Is there a gap in a qutrit chain with the moves 01 ↔ 10 and 12 ↔ 21?

Each site of an infinite chain has the states |0⟩, |1⟩, |2⟩, and H = Σhᵢ, where hᵢ acts on 2 consecutive sites as 2P₁ + 2P₂ + P₃, with orthogonal projectors on
P₁: 2|01⟩ − 3|10⟩
P₂: 2|12⟩ − |21⟩
P₃: |22⟩
Bound Δ, the infimum of the positive spectrum over all finite defects and domain walls between zero-energy states.

All bounds are rounded outwards (lower ones down, upper ones up). The percentage after “at least” comes from the printed bounds, and is rounded down.

The moves conserve the counts N(1) and N(2). Up to period 3, the repeating patterns on which no term acts are 0, 1, 02 and 002.

Upper bounds. H maps a finite defect in such patterns only to other shapes and positions of it, and any positive level among these is at least Δ (z is the Bloch phase per step, tried at ±1). A search of hundreds of defects for low levels gave these examples:
- …111 2 111… only hops, in steps of 1. On it 5H = 10 − 4z − 4z⁻¹. At z = 1 this is 2/5.
- …0202 1 0202… and …2020 1 2020… form a closed class, which travels in steps of 2. On it 65H = [[116,−52−60z⁻¹], [−52−60z,144]]. At z = 1 the lowest level is (130 − 14√65)/65 ≤ 0.2636.
- …000 1 000… only hops, in steps of 1. On it 13H = 26 − 12z − 12z⁻¹. At z = 1 this is 2/13.

On 3 sites, h₁+h₂ splits the strings on which it acts into connected classes:
001 010 100 (and 1 more with this spectrum): [[8,−12,0], [−12,26,−12], [0,−12,18]]/13, eigenvalues 0, 14/13, 38/13
012 021 102: [[144,−52,−60], [−52,26,0], [−60,0,90]]/65, characteristic polynomial x(65x² − 260x + 196), eigenvalues 0, (130 − 8√65)/65, (130 + 8√65)/65
022 (and 1 more with this spectrum): 1
112 121 211: [[8,−4,0], [−4,10,−4], [0,−4,2]]/5, eigenvalues 0, 6/5, 14/5
120 201 210: [[104,0,−52], [0,40,−60], [−52,−60,116]]/65, characteristic polynomial x(65x² − 260x + 224), eigenvalues 0, (130 − 6√65)/65, (130 + 6√65)/65
122 212 221: [[13,−4,0], [−4,10,−4], [0,−4,7]]/5, characteristic polynomial (x − 2)(25x² − 100x + 59), eigenvalues (10 − √41)/5, 2, (10 + √41)/5
222: 2

Lower bounds. Let εₘ be the least nonzero level of m consecutive terms with open ends. Terms more than 1 apart commute, so their products are ≥ 0, and ‖h‖ ≤ 2. Squaring the block and adding its translates, as Knabe did, then gives Δ ≥ (mεₘ − 2)/(m − 1), which no length below makes positive. Gosset and Mozgunov's weights j(m + 1 − j) on the terms give (ε₇ − 1/6) at m = 7. A semidefinite program also finds a γ for which H² − γH splits into positive m-term pieces and positive distant products, so Δ ≥ γ.
m | largest matrix | εₘ ≥ | in the class of | Gosset–Mozgunov | unknowns in the program | γ | seconds
2 | 3 | 0.7193 | 122 | none | 3 | 0.153846 | 0.02
3 | 6 | 0.6028 | 1122 | 0.00388 | – | not run | 0.01
4 | 10 | 0.4740 | 00012 | 0.0880 | – | not run | 0.03
5 | 20 | 0.3797 | 000012 | 0.102 | – | not run | 0.05
6 | 35 | 0.3220 | 0000012 | 0.111 | – | not run | 0.2
7 | 70 | 0.2839 | 00000012 | 0.117 | – | not run | 0.5

A short certificate, checked exactly, is M = {h₁,h₂} + ΣᵢΣ_P aᵢ(P) g(P) Pᵢ ≥ 0, where h = Σg(P) P:
projector | g | a₁, a₂ | g − Σa
P₁ | 2 | 12/13, 12/13 | 2/13
P₂ | 2 | 2/3, 46/39 | 2/13
P₃ | 1 | 1/2, 9/26 | 2/13
The anticommutators have total weight 1 at distance 1, as in H², and farther terms commute and have products ≥ 0. So the translates of M add up to at most H² − (2/13)H, and Δ ≥ 2/13. On each class of connected states on which a term acts, M is
001 010 100 (and 1 more with this spectrum): [[96,−240,144], [−240,600,−360], [144,−360,216]]/169, eigenvalues 0 (×2), 912/169
012 021 102: eigenvalues 0, 0.0513, 6.12
022: 9/26
112 121 211: [[1840,−2168,624], [−2168,2748,−832], [624,−832,260]]/975, eigenvalues 0, 0.101, 4.87
120 201 210: [[2704,1872,−4160], [1872,1440,−3096], [−4160,−3096,6724]]/2535, characteristic polynomial x(12675x² − 54340x + 2688), eigenvalues 0, 0.0501, 4.24
122 212 221: [[8995,−5096,1248], [−5096,6696,−4024], [1248,−4024,3455]]/1950, eigenvalues 0.103, 2.41, 7.31
220: 1/2
222: 37/13

The certificate meets the last defect's level, so Δ = 2/13 exactly. The level ε₇ exceeds Δ by at least 84%.